Quantum energy of scalar vibrations on the triangular lattice with two types of bond at T = 1/2

The infinite triangular lattice has sites A, B and C in each cell (r₁,r₂). With a bare letter meaning cell 0, the bonds of type 1 are the translates of A–B(−1,0), A–B(0,−1), A–C, A–C(0,−1), B–C and B–C(1,0); those of type 2 are the translates of A–B, A–C(1,−1) and B–C(1,−1). Each site has one displacement u, with mass 4 on A and 1 on B, C. Bonds have energy ½κ(u − u′)², with κ = 1 on type 1 and 2 on type 2. With ħ and Boltzmann's constant 1, bound W, the excess of the quantum over the classical mean energy per mode.

Bounds are rounded outwards (lower ones down, upper ones up), and the gaps between them come from the printed numbers.

W is the mean of g = T(y coth y − 1), y = √x, over the eigenvalues x = ω² of D, the matrix of force constants with each row divided by the mass of its site. As a sum of 2Tx/(x + ν²) over Matsubara frequencies ν, g(x) has derivatives of alternating sign. The absolute entries of D map the site weights (1, 4, 4) to (10, 52, 52), at most 13 times as much, so x ≤ 13.

Site A has two springs of 2 to mass 1 and four springs of 1 to mass 1, so Dᵢᵢ = 2 and (D²)ᵢᵢ = 2² + 2×1 + 4×1/4 = 7.
Each of the two sites B and C has one spring of 2 to mass 4, one spring of 2 to mass 1, two springs of 1 to mass 4 and two springs of 1 to mass 1, so Dᵢᵢ = 8 and (D²)ᵢᵢ = 8² + 1 + 4 + 2×1/4 + 2×1 = 143/2.

For k = 0, 1, …, the moments mₖ = ⟨xᵏ⟩ begin 1, 6, 50, 462, 8991/2, 45276, 934931/2, 4915791. The means of (13 − x)xᵏ begin 7, 28, 188, 3021/2, 26331/2, 242245/2.

A Gauss, Radau or Lobatto rule replaces the spectrum by a few weighted nodes with the same moments up to order K, fixing none, one or both ends of x's range as nodes. The others are the roots of a polynomial that is orthogonal under the weight which vanishes at those ends. The rule integrates a Hermite interpolant of g, whose remainder has one sign, so rules with a node at 0 give lower bounds and the others upper bounds.
K = 1: Lobatto gives (7/13) g(0) + (6/13) g(13), so W ≥ 0.602.
   Gauss gives g(6), so W ≤ 0.744.
K = 2: Radau gives (7/25) g(0) + (18/25) g(25/3), so W ≥ 0.685.
   Radau gives (7/9) g(4) + (2/9) g(13) ≈ 0.41791 + 0.29010, so W ≤ 0.709.
K = 3: Lobatto gives (133/611) g(0) + (343/517) g(47/7) + (17/143) g(13) ≈ 0 + 0.5375 + 0.1552, so W ≥ 0.6927.
   Gauss, from the roots of 7x² − 81x + 136, gives 0.4714 g((81 − √2753)/14) + 0.5286 g((81 + √2753)/14) ≈ 0.1419 + 0.5552, so W ≤ 0.6971.
K = 4: Radau, from the roots of 272x² − 3873x + 11331, gives 0.149413 g(0) + 0.434569 g(4.11466) + 0.416018 g(10.1243) ≈ 0 + 0.23899 + 0.45613, so W ≥ 0.69512.
   Radau, from the roots of 1064x² − 10619x + 13900, gives 0.39363 g(1.5496) + 0.54555 g(8.4307) + 0.06082 g(13) ≈ 0.09250 + 0.52402 + 0.07940, so W ≤ 0.69592.
K = 5: Lobatto, from the roots of 5560x² − 67728x + 154803, gives 0.1155 g(0) + 0.366860 g(3.04865) + 0.47765 g(9.1326) + 0.039953 g(13) ≈ 0 + 0.15695 + 0.48634 + 0.05216, so W ≥ 0.69545.
   Gauss, from the roots of 6772x³ − 125028x² + 613071x − 555690, gives 0.32167 g(1.1663) + 0.39651 g(6.5430) + 0.281822 g(10.7533) ≈ 0.05815 + 0.31499 + 0.32248, so W ≤ 0.69562.
K = 6: Radau, from the roots of 1111380x³ − 21881428x² + 120015312x − 147959109, gives 0.0573204 g(0) + 0.3021568 g(1.731237) + 0.391358 g(7.05077) + 0.249165 g(10.9065) ≈ 0 + 0.078536 + 0.329071 + 0.287966, so W ≥ 0.695573.
   Radau, from the roots of 2325170x³ − 40263382x² + 183900352x − 155980475, gives 0.3059370 g(1.093402) + 0.3489675 g(6.003669) + 0.32934932 g(10.219246) + 0.0157462 g(13) ≈ 0.0520696 + 0.2594550 + 0.3635137 + 0.0205557, so W ≤ 0.695594.

Gaps are relative to the last row's midpoint, W ≈ 0.696.
K | W ≥ | W ≤ | gap/W
6 | 0.695573 | 0.695594 | 0.0030%
7 | 0.6955815 | 0.6955858 | 0.00062%
8 | 0.69558305 | 0.69558393 | 0.00013%
9 | 0.69558321 | 0.69558336 | 2.2×10⁻⁵%
These rules and 20 exact moments took 0.06 s. The Wigner–Kirkwood series begins 1 − 5/9 + 22/45 − 333/700 ≈ 0.4576. At K = 8, knowing only x ≤ 26 gives W ≤ 0.69558474, and having no ceiling W ≤ 0.69558575, which multiply the gap by 1.9 and 3.1.

Taking diagonal elements on C alone, with moments 1, 8, 143/2, 675, 53069/8, 268797/4, …, bounds its kinetic energy per coordinate: 0.701797626 ≤ ⟨p²/2m⟩ ≤ 0.701797664, where classically it is 1/4.